Band bottom of a face-centred cubic array of antidots with space group Fm3̄m

A particle in the infinite continuum has H = −∇²/(4π²) + V. The cell is spanned by perpendicular vectors of length 1, with extra translations (0, 1/2, 1/2), (1/2, 0, 1/2) and (1/2, 1/2, 0). With centres in fractional coordinates, V = 0.6 in a ball of radius 0.24 centred at (0, 0, 1/2); and V = 0 elsewhere. Bound its least energy E₀.

Bounds are rounded outwards (lower ones down, upper ones up), and each term in a sum's upper bound is rounded up. Percentage widths come from the printed numbers.

The balls fill f = 4×(4π/3)×0.24³ ≈ 0.23162 of the cell. So ⟨V⟩ ≈ 0.13897, its variance is σ² ≈ 0.06407, and 0 ≤ E₀ ≤ 0.1390. Wave vectors are listed in the reciprocal basis, so exp(2πi G·r) is periodic for integers G = (h, j, l) that are all even or all odd, and |G|² = h² + j² + l². The ground state is periodic, and every wave but the constant has kinetic energy t = |G|² ≥ 3. Temple's bound is ⟨V⟩ − σ²/(3 − ⟨V⟩) ≥ 0.1165. Capping all those t at 3 lowers H to 3 + V minus 3 times the projector on the constant. So E is a lower bound if 3 + V − E is positive, with harmonic mean at least 3. At E = 0.1197 that mean is 1/(0.23162/3.4803 + 0.76838/2.8803) ≈ 3.00010.

The Fourier coefficients are V(G) = V f F S, where F = 3(sin x − x cos x)/x³ at x = 2π|G| × radius, and S is the mean of exp(−2πi G·r) over the centres. Let w sum |V(G)|² over a set of equivalent G, so that by Parseval the w total σ². Off the constant, H ≥ t, so by the Schur complement any E below 3 with Σ w/(t − E) ≤ ⟨V⟩ − E is a lower bound. Try E = 0.1229, with F and w calculated from unrounded values:

G | count | t | x | F | S | w | w/(t − 0.1229) ≤
(1, 1, 1) | 8 | 3 | 2.61 | 0.465 | −1 | 0.03335 | 0.01160
(2, 0, 0) | 6 | 4 | 3.02 | 0.341 | 1 | 0.01347 | 0.00348
(2, 2, 0) | 12 | 8 | 4.27 | 0.036 | 1 | 0.000308 | 0.00004
(3, 1, 1) | 24 | 11 | 5.00 | −0.057 | −1 | 0.00151 | 0.00014
(2, 2, 2) | 8 | 12 | 5.22 | −0.072 | 1 | 0.000804 | 0.00007
(4, 0, 0) | 6 | 16 | 6.03 | −0.083 | 1 | 0.000803 | 0.00006
(3, 3, 1) | 24 | 19 | 6.57 | −0.064 | −1 | 0.00187 | 0.00010
(4, 2, 0) | 24 | 20 | 6.74 | −0.055 | 1 | 0.00139 | 0.00007

The remaining 0.0106, or 17% of σ², has t ≥ 24 and adds at most 0.00045. The total, 0.01601, is under ⟨V⟩ − E ≥ 0.01607, so E₀ ≥ 0.1229, which beats 0.1197.

Now keep all waves below t = Λ, and write [g] for a function's matrix in them. Schur's bound subtracts ([V²] − [V]²)/(Λ − E) from [V]. Capping the kinetic energy at Λ replaces [V] by [1/(Λ + V − E)]⁻¹ − Λ + E, since a positive g is at least [1/g]⁻¹. Either way, E is a lower bound if t plus that matrix has no eigenvalue below E.

waves | Λ | Ritz (upper) | Schur | capped | width/(⟨V⟩ − E₀) | time
1 | 3 | 0.139 | 0.116 | 0.119 | 145% | 3 ms
15 | 8 | 0.1257 | 0.1236 | 0.1237 | 14% | 6 ms
59 | 16 | 0.12545 | 0.12460 | 0.12461 | 6.1% | 14 ms
169 | 32 | 0.12525 | 0.12494 | 0.12494 | 2.2% | 59 ms
411 | 56 | 0.12517 | 0.12504 | 0.12504 | 0.94% | 0.4 s
965 | 99 | 0.125147 | 0.125093 | 0.125093 | 0.39% | 2.7 s

So 0.125093 ≤ E₀ ≤ 0.125147. The table's percentages take ⟨V⟩ − E₀ as 0.013823. From 169 waves on, the width falls about as Λ^−1.5. The Ritz state has kinetic energy 0.013, and 19% of its weight in the balls, which fill 23%.

Second-order perturbation theory has Σw/t ≈ 0.01112 + 0.00337 + 0.00004 + 0.00014 + 0.00007 + 0.00005 + 0.00010 + 0.00007, plus at most 0.00045. Its energy, in [0.1235, 0.1241], is provably too low.

At other strengths:

V scaled by | ⟨V⟩ | capped, one wave | E₀ from 411 waves
−1 | −0.1390 | −0.1627 | [−0.15549, −0.15534]
0.25 | 0.0347 | 0.0334 | [0.03381, 0.03383]
1 | 0.1390 | 0.1197 | [0.12504, 0.12517]
4 | 0.5559 | 0.3288 | [0.3807, 0.3823]